Moment hierarchy for the spin-1/2 XY model on the stacked triangular kagome lattice, J = (1, 1, 1, 1)

Spins 1/2 with Pauli matrices X, Y, Z sit on the infinite stacked triangular kagome lattice (identical layers directly above each other). Its 3D cell has nine sites (A1 to A3, B1 to B6), and B5(0,−1,0) is B5 shifted by (0,−1,0) cells. Each cell's 27 bonds form four symmetry classes:
class 1, J₁ = 1: A1–B1, A1–B3, A1–B5(0,−1,0), A1–B6(0,−1,0), A2–B1, A2–B2, A2–B4, A2–B5, A3–B2, A3–B3, A3–B4(−1,0,0), A3–B6(−1,0,0) (in a layer, making sheets)
class 2, J₂ = 1: B1–B2, B1–B3, B2–B3, B4–B5, B4–B6, B5–B6 (in a layer, making triangles)
class 3, J₃ = 1: A1–A1(0,0,1), A2–A2(0,0,1), A3–A3(0,0,1) (between layers, making chains)
class 4, J₄ = 1: B1–B1(0,0,1), B2–B2(0,0,1), B3–B3(0,0,1), B4–B4(0,0,1), B5–B5(0,0,1), B6–B6(0,0,1) (between layers, making chains)
H = Σ J (XᵢXⱼ + YᵢYⱼ) counts each bond once. Bound the ground-state energy per site, e.

Bounds and proved ranges are rounded outwards (lower ends down, upper ends up). Gaps and percentages come from the printed numbers.

Let t₁, t₂, t₃, t₄ be the means of ⟨XX + YY⟩ over each class. Then e = (4/3)t₁ + (2/3)t₂ + (1/3)t₃ + (2/3)t₄. Averaged over spin rotations about z, a bond has ⟨XX⟩ = ⟨YY⟩ = t/2. Squares give a first bound. Products are symmetrized, so that anticommuting strings cancel, and a string outside H is bounded by ±1.
Call A1 site 0 and B1, B3, B5(0,−1,0), B6(0,−1,0), A1(0,0,1), A1(0,0,−1) sites 1 to 6, with T₁ = X₀X₁+X₀X₂+X₀X₃+X₀X₄+Y₀Y₁+Y₀Y₂+Y₀Y₃+Y₀Y₄ and T₂ = X₀X₅+X₀X₆+Y₀Y₅+Y₀Y₆. For V = 8.2 + T₁ + 0.9 T₂,
  0 ≤ V² = 67.24 + 16.4 T₁ + 14.76 T₂ + T₁² + 1.8 T₁T₂ + 0.81 T₂².
On average T₁ = 4t₁, T₂ = 2t₃, T₁² ≤ 32 + 4t₂, T₁T₂ ≤ 16 and T₂² ≤ 12, so 65.6 t₁ + 4t₂ + 29.52 t₃ ≥ −137.76.
Call B1 site 0 and A1, A2, B2, B3, B1(0,0,1), B1(0,0,−1) sites 1 to 6, with T₁ = X₀X₁+X₀X₂+Y₀Y₁+Y₀Y₂, T₂ = X₀X₃+X₀X₄+Y₀Y₃+Y₀Y₄ and T₃ = X₀X₅+X₀X₆+Y₀Y₅+Y₀Y₆. For V = 7 + 0.8 T₁ + 0.8 T₂ + T₃,
  0 ≤ V² = 49 + 11.2 T₁ + 11.2 T₂ + 14T₃ + 0.64 T₁² + 1.28 T₁T₂ + 1.6 T₁T₃ + 0.64 T₂² + 1.6 T₂T₃ + T₃².
On average T₁ = 2t₁, T₂ = 2t₂, T₃ = 2t₄, T₁² ≤ 12, T₁T₂ ≤ 4 + 2t₁, T₁T₃ ≤ 8, T₂² ≤ 8 + 2t₂, T₂T₃ ≤ 8 and T₃² ≤ 12, so 24.96 t₁ + 23.68 t₂ + 28t₄ ≥ −104.52.
Multiplying by 0.01127 and 1/42 and adding gives e ≥ −4.04113 + R, with the remainder R = −0.00027 t₁ + 0.05778 t₂ + 0.00065 t₃ (rounded away from zero). Since t₁ ≤ 2, t₂ ≥ −2 and t₃ ≥ −2, R ≥ −0.1174. So e ≥ −4.1586.

Any state bounds e from above. These repeat a unit along the given cell vectors, perhaps with commuting or disjoint gates on top, so that interval arithmetic can evaluate them on the infinite lattice.
optimized unit | repeated by | e ≤
18 unentangled spins | (1,0,0) (0,1,1) (0,0,2) | −1.9512
18 spins with 54 commuting gates exp(−iθSᶻSᶻ), one a bond, in local axes | (1,0,0) (0,1,1) (0,0,2) | −2.0829
one 16-site and one 2-site cluster | (1,0,0) (0,1,1) (0,0,2) | −2.0361
one 16-site and one 2-site cluster joined by four 4-site and one 2-site gate | (1,0,0) (0,1,1) (0,0,2) | −2.0751

The matrix ⟨P†Q⟩ over any list of operators is positive semidefinite in every state. A ground state averaged over symmetries keeps its energy, so entries can be equated under translations and 24 point operations, and many vanish or coincide by spin symmetries and time reversal. Optimizing over the remaining entries, or moments, is a semidefinite program, whose dual certificate is verified in interval arithmetic. Lists are centred on A1 and B1, with 1 included, and reach is the sum of an operator's sites' distances from the centre, in bonds. For example, with A1, B1, A1(0,0,1), B3 as sites 0 to 3, the matrix's real part includes
P \ Q | X₀ | X₁ | X₂ | iZ₀Y₂ | iZ₀Y₃
X₀ | 1 | (1/2)t₁ | (1/2)t₃ | (1/2)t₃ | (1/2)t₁
X₁ | (1/2)t₁ | 1 | ⟨X₁X₂⟩ | 0 | 0
X₂ | (1/2)t₃ | ⟨X₁X₂⟩ | 1 | −⟨Z₀Z₂⟩ | 0
iZ₀Y₂ | (1/2)t₃ | 0 | −⟨Z₀Z₂⟩ | 1 | ⟨X₁X₂⟩
iZ₀Y₃ | (1/2)t₁ | 0 | 0 | ⟨X₁X₂⟩ | 1

rung | operators added (how many at each centre) | moments | e ≥ | relative gap to −2.0829 | uncertified t₁, t₂, t₃, t₄ | seconds
1 | X, Y, Z to reach 1 (21+21); H's own bond strings to reach 1 (12+12) | 24 | −2.9758 | 43% | −0.78, −0.78, −1.41, −1.41 | <0.1
2 | X, Y, Z to reach 2 (69+66); H's own bond strings to reach 2 (16+18) | 98 | −2.7272 | 31% | −0.67, −0.67, −1.39, −1.39 | <0.1
3 | other Pauli strings on bonds to reach 2 (56+63) | 156 | −2.3999 | 15% | −0.58, −0.51, −1.27, −1.29 | <0.1
4 | products of spins two steps apart to reach 2 (261+243) | 1094 | −2.3482 | 13% | −0.60, −0.47, −1.23, −1.24 | 0.8
5 | three-spin products to reach 2 (405+405) | 1094 | −2.3116 | 11% | −0.58, −0.47, −1.22, −1.24 | 1
6 | other Pauli strings on bonds to reach 4 (294+287); products of spins two steps apart to reach 3 (369+405) | 4230 | −2.2791 | 9.4% | −0.57, −0.46, −1.20, −1.22 | 21
Three-spin products live on connected triples.

Starting from rung 5's −2.3116, each group of operators is either dropped or extended by one shell, and the extensions' gains were used to choose rung 6:
operators | e ≥ if dropped | next reach (how many) | moments | e ≥ if extended
X, Y, Z | −2.3116 | 3 (159+150) | 3025 | −2.2980
H's own bond strings | −2.3116 | 3 (68+66) | 1613 | −2.3085
other Pauli strings on bonds | −2.3145 | 3 (238+231) | 2471 | −2.2840
products of spins two steps apart | −2.3493 | 3 (369+405) | 2023 | −2.2994
three-spin products | −2.3482 | not run | – | –
Dropping products of spins two steps apart costs most, 0.0377 or 16% of that rung's gap. Of the extensions that were run, that of other Pauli strings on bonds gains most, 0.0276 or 12% of that rung's gap. Adding other Pauli strings on bonds gained 0.3273 at first, but only 0.0029 of that is lost by dropping them now.

Rung 6 raises the −4.1586 worked out above to −2.2791, with a separate certificate that isn't printed. So −2.2791 ≤ e ≤ −2.0829, which is 0.1317 to 0.3279 below the unentangled state's −1.9512. Minimizing and maximizing a mean under rung 5 and e ≤ −2.0829 bounds it too.
symmetry-averaged mean | rung 6, uncertified | best trial state | proved range
t₁ | −0.572 | −0.484 | −1.050 to −0.309
t₂ | −0.459 | −0.496 | −0.661 to 0.674
t₃ | −1.201 | −1.107 | not run
t₄ | −1.216 | −1.107 | −1.348 to −0.780
XX on A1–A1(0,0,2) (2 steps) | 0.478 | not run | −0.292 to 0.692
XX on A1–B1(0,0,1) (2 steps) | 0.254 | not run | 0.067 to 0.474
XX on A1–B1(0,0,2) (3 steps) | −0.259 | not run | −0.531 to 0.240
XX on A1–B2(0,0,1) (3 steps) | −0.384 | not run | not run
XX on A1–B2(0,0,2) (4 steps) | 0.467 | not run | not run

At other values of J₄, rung 5 and a state with commuting gates, its repeating unit and angles chosen afresh for each row, give these bounds, beside the rung's uncertified means:
J₄ | e ≥ | e ≤ | relative gap | t₁ | t₂ | t₃ | t₄ | XX on A1–A1(0,0,2)
0.25 | −1.7208 | −1.5895 | 8.3% | −0.57 | −0.59 | −1.14 | −1.07 | 0.47
0.5 | −1.9086 | −1.7587 | 8.5% | −0.57 | −0.54 | −1.18 | −1.17 | 0.48
0.75 | −2.1074 | −1.9358 | 8.9% | −0.57 | −0.50 | −1.21 | −1.21 | 0.48
1.25 | −2.5193 | −2.3047 | 9.3% | −0.58 | −0.44 | −1.23 | −1.25 | 0.49
1.5 | −2.7293 | −2.4938 | 9.4% | −0.58 | −0.41 | −1.23 | −1.27 | 0.49
2 | −3.1539 | −2.8778 | 9.6% | −0.59 | −0.37 | −1.24 | −1.28 | 0.49